Two-sided Dirac bounds for a muon bound to a uniformly charged Sn nucleus

In the continuum in three dimensions (ħ = c = 1, unit mass), the radial Dirac equations are G′ + κG/r = (1 + E − V)F and F′ − κF/r = (1 − E + V)G, with V = −0.365(3 − r²/10.24)/6.4 for r < 3.2 and −0.365/r beyond. This models a fixed nucleus with Z = 50, with rounded parameters and no other forces, and mc² is taken as 105.7 MeV. Bound the lowest level above −1 for κ = −1 (1s1/2), κ = −2 (2p3/2) and κ = 1 (2p1/2). Errors are relative to the binding energy 1 − E.

Bounds are rounded outwards (lower ones down, upper ones up). Errors come from the printed numbers.

Eliminating F shows that Q = ∫[(G′ + κG/r)²/(1 + E − V) + (1 − E + V)G²] dr vanishes on an eigenfunction. Its denominator is positive for E > −1, as V ≤ 0. Completing the square with any guess y(r) for −F/G gives Q ≥ ∫(1 + y²)(L − E)G² dr, where L = V + (1 − y² + y′ − 2κy/r)/(1 + y²). So E ≥ inf L. Since Q falls as E rises, any G with Q < 0 at a trial energy under 1 puts a level below it (Talman's minimax). Averages are taken in G². From a simple start, and with coefficients from convex optimization, each step adds the term that does best and can be rounded and proved in interval arithmetic, with near ties going to the shorter formula. A few of the others, picked by rank, are compared with it, using unrounded and uncertified optima. The tables give L at a few radii, the lower bound's error, and the time to round and prove it. Errors are measured from the middle of a validated node count's interval.

Take κ = −1 (1s1/2). As V ≥ −0.365/r, E ≥ √(1 − 0.365²) ≥ 0.9310 (41%).
1. With y = 0.16, L = V + (0.9744 + 0.32/r)/1.0256 ≥ 0.933, tightest at r ≈ 3.0.
2. Adding e^(−0.5r) removes 78% of the error. That gain would be 87% as large with r/(25 + r²) and 28% with 1/(5 + r). With y = 0.157 − 0.157e^(−0.5r), y′ + 2y/r = 0.314/r + 0.0785(r − 4)e^(−0.5r)/r and L ≥ 0.9469, tightest at r ≈ 3.0 and 9.0.
3. Adding r/(0.5 + r) removes 48% of the error. That gain would be 91% as large with e^(−2r) and under 1% with r e^(−5r). With y = 0.4 − 0.297e^(−0.5r) − 0.2627r/(0.5 + r), y′ + 2y/r = 0.8/r + 0.1485(r − 4)e^(−0.5r)/r − 0.5254(3 + 4r)/(1 + 2r)² and L ≥ 0.9488, tightest at r ≈ 0.74, 2.7 and 8.0.
A node count gives 0.9508998 < E < 0.9508999.
step | L(1) | L(2.7) | L(5) | L(8.4) | L(10) | error | time
1 | 1.0966 | 0.9351 | 0.9395 | 0.9438 | 0.9448 | 36% | 10 ms
2 | 0.9974 | 0.9479 | 0.9491 | 0.9469 | 0.9470 | 8.1% | 90 ms
3 | 0.9514 | 0.9489 | 0.9517 | 0.9489 | 0.9495 | 4.3% | 0.1 s
G = r e^(−0.25r) has ⟨V⟩ ≈ −0.078635 and ⟨0.25²/(1.9522 − V)⟩ ≈ 0.030787, whose sum is below −0.0478, so E ≤ 0.9522 (2.6%). G = r e^(−0.298√(r² + 6.25)) has ⟨V⟩ ≈ −0.08163093 and ⟨(0.298r/√(6.25 + r²))²/(1.950941 − V)⟩ ≈ 0.03257171, whose sum is below −0.049059, so E ≤ 0.950941 (0.084%). The Schrödinger equation gives about 0.951223, rest mass included, which these bounds exclude even without the node count.

Take κ = −2 (2p3/2). As V ≥ −0.365/r, E ≥ √(1 − (0.365/2)²) ≥ 0.98320 (0.72%).
1. With y = 0.09202, y′ + 4y/r = 0.36808/r and L ≥ 0.9832, tightest at r ≈ 3.2.
A node count gives 0.98331947 < E < 0.98331948.
step | L(4) | L(7.6) | L(13) | L(20) | L(30) | error | time
1 | 0.98320 | 0.98321 | 0.98321 | 0.98321 | 0.98321 | 0.72% | 20 ms
G = r² e^(−0.18r) has ⟨V⟩ ≈ −0.03274232 and ⟨0.18²/(1.98333 − V)⟩ ≈ 0.01607211, whose sum is below −0.01667, so E ≤ 0.98333 (0.063%). G = r² e^(−0.185√(r² + 2.25)) has ⟨V⟩ ≈ −0.033267201 and ⟨(0.185r/√(2.25 + r²))²/(1.9833214 − V)⟩ ≈ 0.016588581, whose sum is below −0.0166786, so E ≤ 0.9833214 (0.012%).

Take κ = 1 (2p1/2).
1. With y = −1.393/r + 0.087, y′ − 2y/r = 4.179/r² − 0.174/r and L ≥ 0.98236, tightest at r ≈ 10.
2. Adding r/(25 + r²) removes 71% of the error. That gain would be 95% as large with e^(−0.1r). With y = −39/(28r) + 0.0928 − 0.084r/(25 + r²), y′ − 2y/r = 117/(28r²) − 0.1856/r + 0.084(25 + 3r²)/(25 + r²)² and L ≥ 0.98274, tightest at r ≈ 3.2 and 21.
A node count gives 0.98289353 < E < 0.98289354.
step | L(3) | L(7.2) | L(12) | L(19) | L(30) | error | time
1 | 0.98545 | 0.98270 | 0.98240 | 0.98283 | 0.98339 | 3.1% | 80 ms
2 | 0.98315 | 0.98275 | 0.98276 | 0.98275 | 0.98276 | 0.90% | 0.1 s
G = r² e^(−0.19r) has ⟨V⟩ ≈ −0.034538753 and ⟨(3/r − 0.19)²/(1.9829026 − V)⟩ ≈ 0.017441279, whose sum is below −0.0170974, so E ≤ 0.9829026 (0.053%). G = r² e^(−0.19√(r² + 1.44)) has ⟨V⟩ ≈ −0.034274556 and ⟨(3/r − 0.19r/√(1.44 + r²))²/(1.9828994 − V)⟩ ≈ 0.017173945, whose sum is below −0.0171006, so E ≤ 0.9828994 (0.034%).

Without the node counts, the best bounds above put E(−2) − E(−1) between 3.40 and 3.65 MeV, and E(1) − E(−2) between −0.062 and −0.031 MeV, which fixes the sign of this spin–orbit splitting.